Density inequalities against level counting for Np

In atomic units and in the continuum, 93 electrons around a fixed charge 93 have H = Σ (pᵢ²/2 − 93/rᵢ) + Σ 1/rᵢⱼ, with 4278 pairs. Bound the lowest energy E.

Final and intermediate bounds are rounded outwards (lower ones down, upper ones up) unless marked ≈, with the constant K rounded down. Gaps come from the printed bounds.

1. No repulsion. The kinetic energy at density ρ is at least K∫ρ^(5/3) (Lieb–Thirring), with K = 2.23 (Frank, Hundertmark, Jex and Nam), and Kρ^(5/3) − Wρ ≥ −cW₊^(5/2) with c = 0.4(0.6/K)^(3/2). Here c ≤ 0.0559. Write 93/r = W + 93/0.45, so that W > 0 only for r < 0.45 and ∫W₊^(5/2) = (5π²/4)·93^(5/2)·√0.45 ≤ 690300. Then E ≥ −0.0559·690300 − 93·93/0.45 ≥ −57810.

2. Screening. By Lieb and Oxford, Σ 1/rᵢⱼ averages at least the Hartree energy D less 1.68∫ρ^(4/3). Since 1.68ρ^(4/3) ≤ 0.06ρ^(5/3) + 0.84²ρ/0.06, that costs 0.84²·93/0.06 ≤ 1094 and leaves K = 2.17, with c ≤ 0.0582. By convexity D ≥ ∫ρu/r − ½∫u′²dr for any u(r) with u(0) = 0.
Take u = 93 − 93(1 − x)² for x = r/0.4 below 1, and u = 93 beyond. Then (93 − u)/r = W, with W = 93(1 − x)²/r inside and W = 0 outside.
½∫u′²dr = (93²·4/3)/0.8 ≤ 14420 and ∫W₊^(5/2) = 4π·(512/693)·93^(5/2)·√0.4 ≤ 489800, so
E ≥ −0.0582·489800 − 14420 − 1094 ≥ −44030.
With u = 93 − 93/(1 + 3.9r)² the potential left over has rW = 93/(1 + 3.9r)².
½∫u′²dr = 2·93²·3.9/5 ≤ 13500 and ∫W₊^(5/2) = (35π²/32)·93^(5/2)/√3.9 ≤ 456000, so
E ≥ −0.0582·456000 − 13500 − 1094 ≥ −41140.

3. Counting levels instead. Without repulsion the electrons fill the shells −8649/(2n²) as 2, 8, 18, 32, 33, and E ≥ −(8649/2)·(2 + 8/4 + 18/9 + 32/16 + 33/25) ≥ −40310.

4. A trial state. For this bound, take the filling 1s² 2p⁶ 2s² 3d¹⁰ 3s² 3p⁶ 4f¹⁴ 4s² 4p⁶ 4d¹⁰ 5g¹⁸ 5s² 5p⁶ 5d⁷, which needn't be the atom's own. Average over determinants and drop exchange. By Newton's theorem each pair repels by at most ⟨1/r⟩ of its later member, so each subshell sees a point charge Z* and can be hydrogenic. Within a nodeless one there is a further factor 1 − C(4n, 2n)/16ⁿ, at most 5/8 for 1s, 0.73 for 2p, 0.78 for 3d, 0.81 for 4f and 0.83 for 5g. Some combination of hydrogenic 3d, 4d and 5d is orthogonal to the 3d and 4d already chosen, and serves as 5d with energy at most −Z*²/50; likewise for 2s, 3s, 3p, 4s, 4p, 4d, 5s and 5p.
1s²: Z* = 93 − 5/16 = 92.6875, energy −2·92.6875²/2 ≤ −8590
2p⁶: Z* = 93 − 2 − 2.5·0.73 = 89.175, energy −6·89.175²/8 ≤ −5964
2s²: Z* = 93 − 8 − 0.5 = 84.5, energy −2·84.5²/8 ≤ −1785
3d¹⁰: Z* = 93 − 10 − 4.5·0.78 = 79.49, energy −10·79.49²/18 ≤ −3510
3s²: Z* = 93 − 20 − 0.5 = 72.5, energy −2·72.5²/18 ≤ −584
3p⁶: Z* = 93 − 22 − 2.5 = 68.5, energy −6·68.5²/18 ≤ −1564
4f¹⁴: Z* = 93 − 28 − 6.5·0.81 = 59.735, energy −14·59.735²/32 ≤ −1561
4s²: Z* = 93 − 42 − 0.5 = 50.5, energy −2·50.5²/32 ≤ −159
4p⁶: Z* = 93 − 44 − 2.5 = 46.5, energy −6·46.5²/32 ≤ −405
4d¹⁰: Z* = 93 − 50 − 4.5 = 38.5, energy −10·38.5²/32 ≤ −463
5g¹⁸: Z* = 93 − 60 − 8.5·0.83 = 25.945, energy −18·25.945²/50 ≤ −242
5s²: Z* = 93 − 78 − 0.5 = 14.5, energy −2·14.5²/50 ≤ −8.4
5p⁶: Z* = 93 − 80 − 2.5 = 10.5, energy −6·10.5²/50 ≤ −13
5d⁷: Z* = 93 − 86 − 3 = 4, energy −7·4²/50 ≤ −2.2
The sum is −24850.6, and rounding up, E ≤ −24850.

Result: −40310 ≤ E ≤ −24850. Relative to the trial state's total binding, 24850, the gaps are 133% (Lieb–Thirring), 77.2% (quadratic screening), 65.6% (algebraic screening) and 62.2% (bare shells). A numerical mean field gives −26330 (uncertified), 13980 above the lower bound and 1480 below the upper. Steps 1 and 3 bound the same operator, and step 1 is 17500 lower. With its radius retuned it scales as 1/K, so the semiclassical K = 2.871 would give −57810·2.23/2.871 ≈ −44900. Screening wins back 16670, which is less than that loss of 17500.

Second case. Density inequalities against level counting for Rf¹¹⁺. 93 electrons around a fixed charge 104 have H = Σ (pᵢ²/2 − 104/rᵢ) + Σ 1/rᵢⱼ, with 4278 pairs.

1. No repulsion. Here c ≤ 0.0559. Write 104/r = W + 104/0.4, so that W > 0 only for r < 0.4 and ∫W₊^(5/2) = (5π²/4)·104^(5/2)·√0.4 ≤ 860700. Then E ≥ −0.0559·860700 − 93·104/0.4 ≥ −72300.

2. Screening. By Lieb and Oxford, Σ 1/rᵢⱼ averages at least the Hartree energy D less 1.68∫ρ^(4/3). Since 1.68ρ^(4/3) ≤ 0.05ρ^(5/3) + 0.84²ρ/0.05, that costs 0.84²·93/0.05 ≤ 1313 and leaves K = 2.18, with c ≤ 0.0578. By convexity D ≥ ∫ρu/r − ½∫u′²dr for any u(r) with u(0) = 0.
Take u = 104 − 11x − 104(1 − x)² for x = r/0.39 below 1, and u = 93 beyond. Then (104 − u)/r = W + 11/0.39, with W = 104(1 − x)²/r inside and W ≤ 0 outside.
½∫u′²dr = (104²·4/3 − 2·11·104 + 11²)/0.78 ≤ 15720 and ∫W₊^(5/2) = 4π·(512/693)·104^(5/2)·√0.39 ≤ 639600, so
E ≥ −0.0578·639600 − 15720 − 93·11/0.39 − 1313 ≥ −56630.
Take u = 104 − 11x − 104(1 − x)⁴ for x = r/0.7 below 1, and u = 93 beyond. Then (104 − u)/r = W + 11/0.7, with W = 104(1 − x)⁴/r inside and W ≤ 0 outside.
½∫u′²dr = (104²·16/7 − 2·11·104 + 11²)/1.4 ≤ 16120 and ∫W₊^(5/2) = 4π·(524288/969969)·104^(5/2)·√0.7 ≤ 626900, so
E ≥ −0.0578·626900 − 16120 − 93·11/0.7 − 1313 ≥ −55130.

3. Counting levels instead. Without repulsion the electrons fill the shells −5408/n² as 2, 8, 18, 32, 33, and E ≥ −5408·(2 + 8/4 + 18/9 + 32/16 + 33/25) ≥ −50410.

4. A trial state.
1s²: Z* = 104 − 5/16 = 103.6875, energy −2·103.6875²/2 ≤ −10751
2p⁶: Z* = 104 − 2 − 2.5·0.73 = 100.175, energy −6·100.175²/8 ≤ −7526
2s²: Z* = 104 − 8 − 0.5 = 95.5, energy −2·95.5²/8 ≤ −2280
3d¹⁰: Z* = 104 − 10 − 4.5·0.78 = 90.49, energy −10·90.49²/18 ≤ −4549
3s²: Z* = 104 − 20 − 0.5 = 83.5, energy −2·83.5²/18 ≤ −774
3p⁶: Z* = 104 − 22 − 2.5 = 79.5, energy −6·79.5²/18 ≤ −2106
4f¹⁴: Z* = 104 − 28 − 6.5·0.81 = 70.735, energy −14·70.735²/32 ≤ −2189
4s²: Z* = 104 − 42 − 0.5 = 61.5, energy −2·61.5²/32 ≤ −236
4p⁶: Z* = 104 − 44 − 2.5 = 57.5, energy −6·57.5²/32 ≤ −619
4d¹⁰: Z* = 104 − 50 − 4.5 = 49.5, energy −10·49.5²/32 ≤ −765
5g¹⁸: Z* = 104 − 60 − 8.5·0.83 = 36.945, energy −18·36.945²/50 ≤ −491
5s²: Z* = 104 − 78 − 0.5 = 25.5, energy −2·25.5²/50 ≤ −26
5p⁶: Z* = 104 − 80 − 2.5 = 21.5, energy −6·21.5²/50 ≤ −55
5d⁷: Z* = 104 − 86 − 3 = 15, energy −7·15²/50 ≤ −31
The sum is −32398, and rounding up, E ≤ −32390.

Result: −50410 ≤ E ≤ −32390. Relative to the trial state's total binding, 32390, the gaps are 123% (Lieb–Thirring), 74.8% (quadratic screening), 70.2% (quartic screening) and 55.6% (bare shells). A numerical mean field gives −34300 (uncertified). Steps 1 and 3 bound the same operator, and step 1 is 21890 lower. With its radius retuned it scales as 1/K, so the semiclassical K = 2.871 would give −72300·2.23/2.871 ≈ −56200. Screening wins back 17170, which is less than that loss of 21890.